Infinite repulsion and resonating singlets on a graph of six sites and nine bonds

N electrons, at most one to a site, have the one-particle Hamiltonian T for each spin. Enclose the lowest eigenvalue E₀ for
  (a) T = (−c₁†c₂ − c₁†c₃ − c₂†c₃ − c₂†c₄ − c₂†c₅ − c₂†c₆ − c₄†c₅ − c₄†c₆ − c₅†c₆ + h.c.) − c₁†c₁ − 3c₂†c₂ + c₄†c₄ + c₆†c₆; N = 4
  (b) T = (−2c₁†c₂ − 2c₁†c₃ − c₂†c₃ − 2c₂†c₄ + c₂†c₅ − c₂†c₆ + 2c₄†c₅ − 2c₄†c₆ + c₅†c₆ + h.c.) − 6c₁†c₁ − c₂†c₂ − 6c₄†c₄; N = 4
  (c) T = (−2c₁†c₂ − 4c₁†c₃ − 2c₂†c₃ − 4c₂†c₄ − 2c₂†c₅ − 4c₂†c₆ − 2c₄†c₅ − 4c₄†c₆ − 2c₅†c₆ + h.c.) − 6c₁†c₁ − 8c₂†c₂ − 6c₃†c₃ − 6c₄†c₄ − 6c₆†c₆; N = 4
  (d) T = (−c₁†c₂ − 2c₁†c₃ − 2c₂†c₃ − 4c₂†c₄ − 2c₂†c₅ − 4c₂†c₆ − 2c₄†c₅ − 4c₄†c₆ − 2c₅†c₆ + h.c.) + c₁†c₁ − 8c₂†c₂ − 6c₃†c₃ − 5c₄†c₄ − 5c₆†c₆; N = 4

Bounds are rounded outwards (lower ones down, upper ones up). Percentages come from the rounded numbers as printed.

(a) Let P remove double occupancy, so that the Hamiltonian is H = PTP, summed over spins. For b = Σ vᵢcᵢ, the positive operator bPb†, summed over spins, acts as 2Σ vᵢ²(1 − nᵢ) minus the cross terms of b†b (Brandt and Giesekus). With b = c₁ + c₂ + c₃, c₂ + c₄ + c₅ + c₆, the vᵢ² add to (1, 2, 1, 1, 1, 1), and
  H = Σ bPb† − 14 + n₁ + n₂ + 2n₃ + 3n₄ + 2n₅ + 3n₆.
Filling the four sites with the smallest coefficients gives E₀ ≥ −14 + 6 = −8.

Apply every b† of both spins to the vacuum, and then P. Each Pb† annihilates the result, since Pb†P = Pb† and b†² = 0. Up to a common factor, each b†↑b†↓ places one singlet (i,j) = (c†ᵢ↑c†ⱼ↓ + c†ⱼ↑c†ᵢ↓)/√2 with amplitude vᵢvⱼ. Two coverings of the same sites form loops together, and overlap by (−½)^(N/2 − loops). Each row collects the coverings with the same empty sites:
empty sites | state | squared norm
1, 4 | (2,3)(5,6) | 1
1, 5 | (2,3)(4,6) | 1
1, 6 | (2,3)(4,5) | 1
2, 4 | (1,3)(5,6) | 1
2, 5 | (1,3)(4,6) | 1
2, 6 | (1,3)(4,5) | 1
3, 4 | (1,2)(5,6) | 1
3, 5 | (1,2)(4,6) | 1
3, 6 | (1,2)(4,5) | 1
4, 5 | (1,3)(2,6) | 1
4, 6 | (1,3)(2,5) | 1
5, 6 | (1,3)(2,4) | 1
The squares vanish on this state. Its energy is the rest of H with every nᵢ = 1, less the empty sites' coefficients averaged by these norms: ⟨H⟩ = −2 − (5·4 + 2·3 + 4·5 + 6)/12 = −19/3 ≤ −6.3333.

Hence −8 ≤ E₀ ≤ −6.3333, a gap of 71% of the trial energy's depth below the best single configuration (at −4). Numerically (uncertified) E₀ ≈ −6.5984, so the lower bound has 84% of the slack.

(b) With b = 2c₁ + c₂ + c₃, c₂ + 2c₄ − c₅ + c₆, the vᵢ² add to (4, 2, 1, 4, 1, 1), and
  H = Σ bPb† − 26 + 2n₁ + 3n₂ + 2n₃ + 2n₄ + 2n₅ + 2n₆.
Filling the four sites with the smallest coefficients gives E₀ ≥ −26 + 8 = −18.

The projected product has the parts
empty sites | state | squared norm
1, 4 | −(2,3)(5,6) | 1
1, 5 | 2(2,3)(4,6) | 4
1, 6 | −2(2,3)(4,5) | 4
2, 4 | −2(1,3)(5,6) | 4
2, 5 | 4(1,3)(4,6) | 16
2, 6 | −4(1,3)(4,5) | 16
3, 4 | −2(1,2)(5,6) | 4
3, 5 | 4(1,2)(4,6) | 16
3, 6 | −4(1,2)(4,5) | 16
4, 5 | 2(1,3)(2,6) | 4
4, 6 | −2(1,3)(2,5) | 4
5, 6 | 4(1,3)(2,4) | 16
So ⟨H⟩ = −13 − (69·4 + 36·5)/105 = −607/35 ≤ −17.3428.

Hence −18 ≤ E₀ ≤ −17.3428, a gap of 15% of the trial energy's depth below the best single configuration (at −13). Numerically E₀ ≈ −17.3893, so the lower bound has 93% of the slack.

(c) With b = 2c₁ + c₂ + 2c₃, 2c₂ + 2c₄ + c₅ + 2c₆, the vᵢ² add to (4, 5, 4, 4, 1, 4), and
  H = Σ bPb† − 44 + 2n₁ + 2n₂ + 2n₃ + 2n₄ + 2n₅ + 2n₆.
Filling the four sites with the smallest coefficients gives E₀ ≥ −44 + 8 = −36.

The projected product has the parts
empty sites | state | squared norm
1, 4 | 4(2,3)(5,6) | 16
1, 5 | 8(2,3)(4,6) | 64
1, 6 | 4(2,3)(4,5) | 16
2, 4 | 8(1,3)(5,6) | 64
2, 5 | 16(1,3)(4,6) | 256
2, 6 | 8(1,3)(4,5) | 64
3, 4 | 4(1,2)(5,6) | 16
3, 5 | 8(1,2)(4,6) | 64
3, 6 | 4(1,2)(4,5) | 16
4, 5 | 16(1,3)(2,6) | 256
4, 6 | 8(1,3)(2,5) | 64
5, 6 | 16(1,3)(2,4) | 256
This state is not zero, the squares vanish on it, and it leaves only the costliest sites empty. The bounds meet, so E₀ = −36.

(d) With b = c₁ + c₂ + 2c₃, 2c₂ + 2c₄ + c₅ + 2c₆, the vᵢ² add to (1, 5, 4, 4, 1, 4), and
  H = Σ bPb† − 38 + 3n₁ + 2n₂ + 2n₃ + 3n₄ + 2n₅ + 3n₆.
Filling the four sites with the smallest coefficients gives E₀ ≥ −38 + 9 = −29.

The projected product has the parts
empty sites | state | squared norm
1, 4 | 4(2,3)(5,6) | 16
1, 5 | 8(2,3)(4,6) | 64
1, 6 | 4(2,3)(4,5) | 16
2, 4 | 4(1,3)(5,6) | 16
2, 5 | 8(1,3)(4,6) | 64
2, 6 | 4(1,3)(4,5) | 16
3, 4 | 2(1,2)(5,6) | 4
3, 5 | 4(1,2)(4,6) | 16
3, 6 | 2(1,2)(4,5) | 4
4, 5 | 8(1,3)(2,6) | 64
4, 6 | 4(1,3)(2,5) | 16
5, 6 | 8(1,3)(2,4) | 64
So ⟨H⟩ = −23 − (48·6 + 232·5 + 80·4)/360 = −1256/45 ≤ −27.9111.

Hence −29 ≤ E₀ ≤ −27.9111, a gap of 28% of the trial energy's depth below the best single configuration (at −24). Numerically E₀ ≈ −27.9730, so the lower bound has 94% of the slack.